A donor off centre in a square quantum well in a magnetic field

An electron between hard walls at z = 0 and 1.5 has H = ½(p + A)² − 1/r, with r measured from z = 0.375 on the axis, and A = 2.5(−y, x), in effective atomic units. In the continuum, enclose E, the lowest level with L_z = −1, measured from (2/9)π² + 2.5.

Bounds are rounded outwards (lower ones down, upper ones up), with the costs Δ rounded down, and θ and the lowest K up. Percentages come from the printed bounds, and the one after “at most” is rounded up.

With ρ the distance in the plane, 1/r ≤ 1/ρ, and dropping the diamagnetic term gives the two-dimensional level n = 3/2, E ≥ −2/9 − 5, the last term being B(L_z − 1)/2.

Subband n is sin(nπz/1.5). The next six subbands, 2, 3, 4, 5, 6 and 7, cost 3, 8, 15, 24, 35 and 48 times (2/9)π² more than the lowest, or at least Δ = 6.57, 17.5, 32.8, 52.6, 76.7 and 105. Hydrogen's ground state and the diamagnetic inequality give ⟨1/r⟩ ≤ √(2⟨K⟩) for the whole kinetic energy K. The ratio of that bound to K's excess over the threshold falls as K grows. So in the higher subbands it is greatest at their lowest K, about 11.3, where it's √22.6/6.57 ≤ θ = 0.73. So 0.27Δ is left after the attraction. Let V(ρ) be the elements of 1/r from the lowest subband, with V₁ the diagonal one. Keeping that subband alone, the planar well of depth V₁ bounds E from above. Completing a square with each higher subband's remaining cost gives the deeper well W = V₁ + ΣV²/(0.27Δ), which bounds it from below. The table shows three of the V. Its W sums five, unrounded, and charges the rest of the variance to the sixth Δ.
ρ | 1/ρ | V₁ | V to 2 | V to 3 | V to 4 | variance of 1/r | W | 3.1/ρ − 4.7 + 3.125ρ²
0.06 | 16.7 | 4.26 | 3.0 | 1.1 | −0.43 | 15 | 9.93 | 47.0
0.09 | 11.1 | 3.72 | 2.3 | 0.71 | −0.38 | 7.5 | 6.99 | 29.8
0.1 | 10.0 | 3.58 | 2.2 | 0.61 | −0.36 | 6.2 | 6.37 | 26.3
0.2 | 5.00 | 2.68 | 1.2 | 0.14 | −0.21 | 1.5 | 3.44 | 10.9
0.3 | 3.33 | 2.17 | 0.70 | 8.3e-4 | −0.12 | 0.51 | 2.45 | 5.91
0.4 | 2.50 | 1.83 | 0.45 | −0.038 | −0.066 | 0.21 | 1.94 | 3.55
0.6 | 1.67 | 1.38 | 0.22 | −0.043 | −0.021 | 0.050 | 1.41 | 1.59
0.9 | 1.11 | 1.00 | 0.091 | −0.026 | −0.0032 | 0.0090 | 1.01 | 1.28
1 | 1.00 | 0.917 | 0.071 | −0.022 | −0.0015 | 0.0055 | 0.920 | 1.53
2 | 0.500 | 0.488 | 0.011 | −0.0044 | 5.2e-4 | 1.5e-4 | 0.488 | 9.35
The last column is proved to exceed W, so E ≥ −5 + 4.7 − 3.1²/(2·1.5²) ≥ −2.44. The mean squared separation along z is 2.25·(7/48 − 0.5/π²) ≈ 0.214, so far out V₁ ≈ 1/ρ − 0.107/ρ³.

Fine staircases put V₁'s level between −1.1855 and −1.1849, so E ≤ −1.1849. All the V² add up to the variance of 1/r in the lowest subband, so W's sum can stop after a few terms, with the remainder charged to the next Δ:
terms | next Δ | lower | gap/binding | seconds
0 | 6.57 | −1.2336 | 4.1% | 0.4
1 | 17.5 | −1.2308 | 3.9% | 0.4
2 | 32.8 | −1.2303 | 3.8% | 0.4
3 | 52.6 | −1.2301 | 3.8% | 0.4
5 | 105 | −1.2300 | 3.8% | 0.4
So one subband misses at most 3.9% of the binding energy, which is taken at the upper bound. The staircases' own error is 1.3% of the last gap.

The one-subband state has ⟨ρ⟩ ≈ 0.801 and ⟨V₁⟩ ≈ 1.21, and ⟨V²⟩/Δ is 0.075/6.57 ≈ 0.011 for 2, 0.0019/17.5 ≈ 1.1e-4 for 3, 0.0017/32.8 ≈ 5.2e-5 for 4, 0.0023/52.6 ≈ 4.4e-5 for 5 and 9.6e-4/76.7 ≈ 1.3e-5 for 6 (uncertified).

Scaling the whole geometry, with each E measured from its own subband:
width | θ | lower | upper | gap/binding
0.45 | 0.2 | −1.412674 | −1.411774 | 0.064%
0.9 | 0.41 | −1.31737 | −1.31247 | 0.37%
1.2 | 0.56 | −1.2614 | −1.2466 | 1.2%
1.5 | 0.73 | −1.2300 | −1.1849 | 3.8%
1.8 | over 0.75 | not tried | – | –